Temple and Schur bounds for Ni₄Fe as a fan of 3 triangles

Sites 1, 2, 3, 4 are Ni²⁺ (s = 1); site 5 is Fe³⁺ (s = 5/2). H = Σ J Sᵢ·Sⱼ over 7 bonds (model values, cm⁻¹):
J = 40 on 1–5, 3–5
J = 36 on 2–5
J = 35 on 4–5
J = 12 on 1–2, 2–3, 3–4
Bound E(S), the lowest energy of total spin S, and find the ground state's spin.

Bounds are rounded outwards (lower ones down, upper ones up), and the squared elements w and the terms of Schur's sum are rounded up. Errors and differences come from the printed numbers.

With S(…) summing spins, H is H₀ = 12 S₃·S₄ + 12 S(1,3,4)·S₂ + 36 S(1,2,3,4)·S₅ plus V = 4 S₁·S₅ − 12 S₂·S₄ + 4 S₃·S₅ − S₄·S₅. If S(3,4), S(1,3,4) and S(1,2,3,4) have spins a, b and c, H₀ has Kambe's levels ε = 6 a(a+1) − 6 b(b+1) − 12 c(c+1) + 18 S(S+1) − 193.5. Piece by piece,
  4 S₅·S(1,3) ≥ −4×2×(5/2 + 1) = −28
  −12 S₂·S₄ ≥ −12×1×1 = −12
  −S₄·S₅ ≥ −1×(5/2) = −2.5
So V ≥ −28 − 12 − 2.5 = −42.5.

By Weyl, a sector's nth level is at least its nth ε − 42.5; ρ is this bound for n = 2. Its first Kambe state has ⟨H⟩ = η ≥ E, where each bond of V adds J × projection factors × the dot product of the groups it joins. V's squared elements w to other states follow from 6j symbols, and only nonzero ones are listed. Temple gives E ≥ η − Σw/(ρ − η) if η < ρ. The Schur complement gives E ≥ L if L < ρ and Σ w/(ε − 42.5 − L) ≤ η − L.

S = 3/2, 16 multiplets: (a, b, c) = (2, 3, 4) at ε = −402, (2, 3, 3) at −306, (1, 2, 3) at −294, (2, 2, 3) at −270, …
  η = −402 + 4×(1/4)×(−25/2) − 12×(1/3)×3 + 4×(1/4)×(−25/2) − 1×(1/4)×(−25/2) = −435.875, and ρ = −348.5.
  To (2, 3, 3) at −306: w = (4 + 4 − 1)²×45/448 < 4.922
  To (1, 2, 3) at −294: w = (4 + 1)²×135/224 < 15.07
  To (2, 2, 3) at −270: w = (2×4 − 4 + 1)²×45/224 < 5.023
  Temple: E ≥ −435.875 − 25.015/87.375 ≥ −436.162.
  Schur: L = −436.124 works, as 4.922/87.624 + 15.07/99.624 + 5.023/123.624 ≤ 0.0562 + 0.1513 + 0.0407 = 0.2482 ≤ 0.249.

S = 1/2, 9 multiplets: (a, b, c) = (2, 3, 3) at ε = −360, (1, 2, 3) at −348, (2, 2, 3) at −324, (2, 3, 2) at −288, …
  η = −360 + 4×(11/36)×(−10) − 12×(1/3)×(−1) + 4×(11/36)×(−10) − 1×(11/36)×(−10) = −6793/18, between −377.3889 and −377.3888, and ρ = −390.5.
  To (1, 2, 3) at −348: w = (−6×12 + 5×4 + 5×1)²×1/54 < 40.91
  To (2, 2, 3) at −324: w = (10×4 − 6×12 − 5×4 + 5×1)²×1/162 < 13.64
  To (2, 3, 2) at −288: w = (4 + 4 − 1)²×5/81 < 3.025
  To (1, 2, 2) at −276: w = (4 + 1)²×7/27 < 6.482
  To (2, 2, 2) at −252: w = (2×4 − 4 + 1)²×7/81 < 2.161
  Temple fails, as η ≥ ρ.
  Schur: L = −393.202 works, as 40.91/2.702 + 13.64/26.702 + 3.025/62.702 + 6.482/74.702 + 2.161/98.702 ≤ 15.1407 + 0.5109 + 0.0483 + 0.0868 + 0.0219 = 15.8086 ≤ 15.8131.

Diagonalization certifies −436.090242 ≤ E(3/2) ≤ −436.090241. Errors from that upper end, relative to η − E ≈ −435.875 + 436.090241 = 0.215241, with Schur and Ritz keeping the lowest Kambe states exactly:
  Weyl: ≥ −444.5 (3907%)
  Temple: ≥ −436.162 (33%)
  1 state: ≥ −436.124 (16%), ≤ −435.875 (100%)
  2 states: ≥ −436.124 (16%), ≤ −435.917 (80%)
  3 states: ≥ −436.0968 (3.0%), ≤ −436.051 (18%)
  5 states: ≥ −436.090321 (0.037%), ≤ −436.08957 (0.31%)
  9 states: ≥ −436.090243 (<0.01%), ≤ −436.090234 (<0.01%)
Second-order perturbation theory, −435.875 − 4.922/96 − 15.07/108 − 5.023/132 ≈ −436.104, is too low by 6.4% of η − E.

For other spins Weyl gives E(5/2) ≥ −354.5 from (2, 3, 4), E(7/2) ≥ −228.5 from (2, 3, 4), E(9/2) ≥ −66.5 from (2, 3, 4), and no less for the rest. So S = 3/2 is lowest, by between −393.202 + 436.090241 = 42.888241 and −377.3888 + 436.090242 = 58.701442 cm⁻¹.